Second-order bounds on the H–P spin correlation in HPN⁺

HPN⁺ is linear, in the order H–P–N along z. It has P–H = 1.44 Å and P–N = 1.49 Å. Ĥ is the Coulomb Hamiltonian of 10 electrons (12 more are frozen) in 9 orbitals: 5σ² 6σ² 7σ² 2π⁴ of Hartree–Fock (RHF) in cc-pVDZ, and the 4 virtual combinations closest to the STO-3G space. Its rounded integrals define a finite-basis problem, not the continuum one. Energies are in Eh, with totals counted from E(RHF) = −395.295 Eh. The Fock levels are 5σ −1.447 (64% on N), 6σ −1.079 (58% on P), 7σ −0.822 (76% on N), 2π −0.734 (53% on N), 8σ −0.158 (44% on H), 3π −0.143 (54% on P) and 9σ 0.462 (56% on P). Percentages are uncertified weights of orbitals on atoms and, below, of vectors in excitations i → a of the RHF determinant (only the largest are listed).

ψ is the lowest of 1436 ¹A₁ states (in C₂v), and A is the H–P spin correlation, the scalar product of the valence spins on the two atoms. Operators are projected on these states. Atomic orbitals are the valence STO-3G functions, projected on the active orbitals and Löwdin-orthogonalized. Enclose ⟨A⟩ in ψ with a width quadratic in the error of the trial states φ: configuration interaction truncated by excitation rank. A sharp floor under the second level may be used. Bounds are rounded outwards. Widths are taken from the printed bounds; other table entries, intermediate steps and diagnostics use unrounded values.

As exceptions, shares of the width and ratios quoted in the text come from the printed numbers. The bound s on the sine of φ's angle to ψ is rounded up.

On the ¹A₁ states, verified factorizations give A₋ = −1.5 ≤ A ≤ A₊ = 0.75. The second ¹A₁ level (91% 2π → 3π), rounded down, is β = 0.113. A verified Cholesky factorization of Ĥ − β plus a rank-one term proves that only ψ lies below it (this step needs the whole matrix, and is not timed below). Let E and a be the means in φ, r = (Ĥ − E)φ, σ = ‖r‖ and f = (A − a)φ. By Temple and Eckart, the sine of φ's angle to ψ is at most s = σ/√(σ² + (β − E)²).

For x ⊥ φ, subtracting [Ĥ, |x⟩⟨φ| − |φ⟩⟨x|] from A leaves ⟨A⟩ unchanged since ψ is an eigenstate (the hypervirial theorem). In φ, the mean becomes a′ = a − 2⟨r, x⟩ and the spread ρ = ‖f − Kx‖, where K is Ĥ − E projected off φ. Splitting ψ along and across φ then puts ⟨A⟩ between a′ ∓ 2sρ + s²(A∓ − a′ ∓ 2σ‖x‖), and solving Kx ≈ f removes the term linear in s.

CISDTQ56 has E = −0.1708 and σ = 0.007788, so s = 0.007788/√(0.007788² + 0.2838²) ≈ 0.0275. It has a = −0.41002, ‖f‖ = 0.6122 and ⟨r, f⟩ = 2.63×10⁻⁵. On f, K has mean 0.96610 and root mean square 1.0901, so the best multiple is x = (0.96610/1.0901²) f = 0.813 f, with ρ = 0.6122×√(1 − (0.96610/1.0901)²) ≈ 0.284. With x minimizing ρ among m vectors f, Kf, …:
m | ms | ρ | ‖x‖ | a′ | 2sρ | lower | upper
0 | – | 0.612 | 0 | −0.41002 | 0.0336 | −0.445 | −0.375
1 | 6 | 0.284 | 0.498 | −0.41006 | 0.0156 | −0.427 | −0.393
2 | 11 | 0.146 | 0.740 | −0.41005 | 0.00800 | −0.419 | −0.401
4 | 17 | 0.0627 | 0.873 | −0.41004 | 0.00344 | −0.4144 | −0.4057
8 | 24 | 0.0185 | 0.938 | −0.41005 | 0.00101 | −0.4119 | −0.4081
16 | 35 | 0.000420 | 0.951 | −0.41005 | 2.30×10⁻⁵ | −0.4109 | −0.4091
32 | 53 | 1.05×10⁻⁷ | 0.951 | −0.41005 | 5.75×10⁻⁹ | −0.4109 | −0.4091

At m = 16 the bounds are −0.41005 − 2.30×10⁻⁵ − 0.000752×(1.090 + 0.015) and −0.41005 + 2.30×10⁻⁵ + 0.000752×(1.160 + 0.015). The two terms in ρ are then 2.6% of the width, against 96% at m = 0. The last x is 24% 6σ 2π → 8σ 3π, 20% 7σ 2π → 8σ 3π and 11% 6σ → 8σ, and its largest contributions to a′ − a are 1.1×10⁻⁵ (5σ 7σ² 2π⁴ → 8σ² 3π⁴ 9σ), −8.3×10⁻⁶ (6σ² 7σ² 2π⁴ → 8σ² 3π⁴ 9σ²) and −8.0×10⁻⁶ (6σ 7σ² 2π⁴ → 8σ 3π⁴ 9σ²).

Diagonalization gives −0.4100, from which these errors are counted. Each row uses the first m within 15% of its best width, and the last column divides its width by 0.0715, the distance from RHF's −0.3385 to the uncertified true −0.4100 (A₋ or A₊ marks a bound no better than that):
φ | dimension | σ | s | error of a | of the last a′ | width at m = 0 | m used | lower | upper | relative width
RHF | 1 | 0.498 | 0.976 | 0.072 | −0.0035 | 2.2 | 0 | A₋ | A₊ | 31
CISD | 78 | 0.211 | 0.626 | 0.0076 | −0.00032 | 2.2 | 4 | −1.1 | 0.3 | 20
CISDT | 298 | 0.198 | 0.597 | 0.0085 | 6.5×10⁻⁵ | 2.2 | 4 | −1.1 | 0.3 | 20
CISDTQ | 751 | 0.0596 | 0.207 | 0.00046 | −5.3×10⁻⁵ | 0.61 | 16 | −0.47 | −0.35 | 1.7
CISDTQ5 | 1163 | 0.0447 | 0.157 | 0.00060 | −2.2×10⁻⁵ | 0.44 | 16 | −0.439 | −0.379 | 0.84
CISDTQ56 | 1380 | 0.00779 | 0.0275 | 2.5×10⁻⁵ | −8.2×10⁻⁷ | 0.070 | 16 | −0.4109 | −0.4091 | 0.025

For RHF the commutator gains less than 15%. From CISD to CISDTQ56, s falls 23-fold, the plain width 31-fold and the corrected one 780-fold. The RHF value, −0.338502, is first excluded by CISDTQ, and CISDTQ56 proves that correlation in this space lowers ⟨A⟩ by 0.0705 to 0.0724. ⟨A⟩ is negative, as CISDTQ is the first to prove.

Changing P–N from 1.49 Å, with new orbitals, CISDTQ56 gives:
P–N | RHF | range | s | m | ρ | a′ | lower | upper
1.30 Å | −0.344 | [−1.5, 0.75] | 0.018 | 16 | 0.00027 | −0.42090 | −0.42125 | −0.42052
1.70 Å | −0.334 | [−1.5, 0.75] | 0.052 | 16 | 0.00063 | −0.3968 | −0.4000 | −0.3935
2.00 Å | −0.343 | [−1.5, 0.75] | 0.11 | 16 | 0.0017 | −0.373 | −0.387 | −0.360
2.40 Å | −0.366 | [−1.5, 0.75] | 0.25 | 16 | 0.0083 | −0.32 | −0.40 | −0.24

So ⟨A⟩ rises at each step up to 2.00 Å.